The transverse-field Ising model on a closed ladder of 4 rungs with crossed diagonals, at Γ = 0.5

With Pauli matrices on 8 sites, H = C − Γ Σ Xᵢ and C = Σ J ZᵢZⱼ over 20 bonds:
J = 2 on 7–8
J = 1 on 1–2, 1–4, 1–5, 1–6, 1–8, 2–3, 2–5, 2–6, 2–7, 3–8, 4–7, 5–8, 6–7
J = −1 on 3–4, 3–6, 3–7, 4–5, 4–8, 5–6
Bound the lowest energy E₀.

Bounds are rounded outwards (lower ones down, upper ones up), and the values g(b) are rounded down before they are summed. Errors come from the printed bounds.

C is least, −11, in 8 configurations, such as {1,3,7} down, which frustrates 2–5, 2–6, 3–4, 3–6, 5–8. So −11 − 8×0.5 = −15 ≤ E₀ ≤ −11. Give each site half of its bonds' energy, of size at most ½Σ|J|. Xᵢ anticommutes with that, so E₀ ≥ −6×√(0.5² + 2.5²) − 2×√(0.5² + 3²) ≥ −21.380. That ignores frustration. Sharing out only 0.1C, and bounding the rest by C's minimum, E₀ ≥ −0.9×11 − 6×√(0.5² + 0.25²) − 2×√(0.5² + 0.3²) ≥ −14.421.

No off-diagonal element is positive, so E₀ ≥ min Hψ/ψ over configurations, for any ψ > 0 (Barta). Take ψ = r^(C/2) with r = 0.62. If flipping site i raises C by 2bᵢ, then Hψ/ψ = Σ g(bᵢ) with g(b) = −b/2 − 0.5×0.62ᵇ, which is at least −3.029 at b = 6, −2.546 at 5, −2.074 at 4, −1.62 at 3, −1.193 at 2, −0.81 at 1, −0.5 at 0, −0.307 at −1, −0.301 at −2, −0.598 at −3, −1.384 at −4, −2.958 at −5, −5.803 at −6. The worst configuration at each value of C:
C | configurations | down spins of the worst | Hψ/ψ
−11 | 8 | {1,3,7} | g(6) + g(5) + g(4) + g(3) + 4g(1) ≥ −12.509
−9 | 12 | {1,3,5,7} | 2g(6) + 2g(3) + 2g(1) + 2g(−1) ≥ −11.532
−7 | 8 | {3,4,5,6} | 2g(5) + 2g(3) + 2g(1) + 2g(−2) ≥ −10.554
−5 | 16 | {1,3,4,7} | g(4) + 2g(3) + g(2) + 2g(1) + g(−1) + g(−3) ≥ −9.032
−3 | 28 | {3,5,7} | g(6) + g(4) + 3g(1) + g(−1) + 2g(−3) ≥ −9.036
−1 | 52 | {3,7} | g(6) + g(2) + 2g(1) + 3g(−1) + g(−5) ≥ −9.721
1 | 60 | {1,3} | g(5) + 2g(1) + g(0) + 3g(−1) + g(−6) ≥ −11.39
3 | 28 | {1,3,5} | g(3) + g(2) + g(1) + 3g(−1) + g(−3) + g(−6) ≥ −10.945
5 | 12 | {2,3} | g(3) + g(1) + 2g(−1) + g(−2) + 2g(−3) + g(−4) ≥ −5.925
7 | 16 | {1,4,6,7} | 2g(1) + 2g(0) + 2g(−3) + 2g(−5) ≥ −9.732
9 | 12 | {3,5} | g(1) + g(0) + 2g(−1) + 2g(−3) + g(−5) + g(−6) ≥ −11.881
11 | 4 | {3} | 3g(−1) + g(−2) + 2g(−3) + g(−5) + g(−6) ≥ −11.179
So Barta's bound is E₀ ≥ −12.509.

The eigenvector certifies −11.86044 ≤ E₀ ≤ −11.86043. It has mean X ≈ 0.38, and weight ≈ 0.76 on the 8 minima of C. Optimized Barta and Rayleigh bounds, with sizes counted after symmetry, and errors from that upper end relative to the 0.86043 that it gains below −11:
  log ψ ∝ C (1 parameter): −12.493 (74%) and −11.789 (8.3%)
  a weight per bond (12 parameters): −11.989 (15%) and −11.838 (2.6%)
  + ZᵢZⱼ at distance 2 (16 parameters): −11.894 (3.9%) and −11.8521 (0.97%)
  + any function of each bᵢ (28 parameters, 0.1 s): −11.8663 (0.68%) and −11.8588 (0.19%)
Minimizing ⟨H⟩ subject only to ⟨O†O⟩ ≥ 0 needs no enumeration. It gives −13.984 (247%; 52 moments) with O spanned by 1 and single Paulis, −12.305 (52%; 150 moments) with bond ZZ too and −11.8620 (0.18%; 1010 moments, 1 s) with all bond strings.

The two simple lower bounds at other fields, each retuned, with wC shared out among the sites and the rest bounded by C's minimum:
Γ | w | anticommutation ≥ | r | Barta ≥ | E₀ ≤
0.25 | 0.05 | −12.72 | 0.54 | −11.62 | −11.24
1 | 0.25 | −17.83 | 0.708 | −14.75 | −13.75
3 | 0.7 | −31.47 | 0.8563 | −27.34 | −26.10
10 | 1 | −82.73 | 0.9514 | −81.12 | −80.58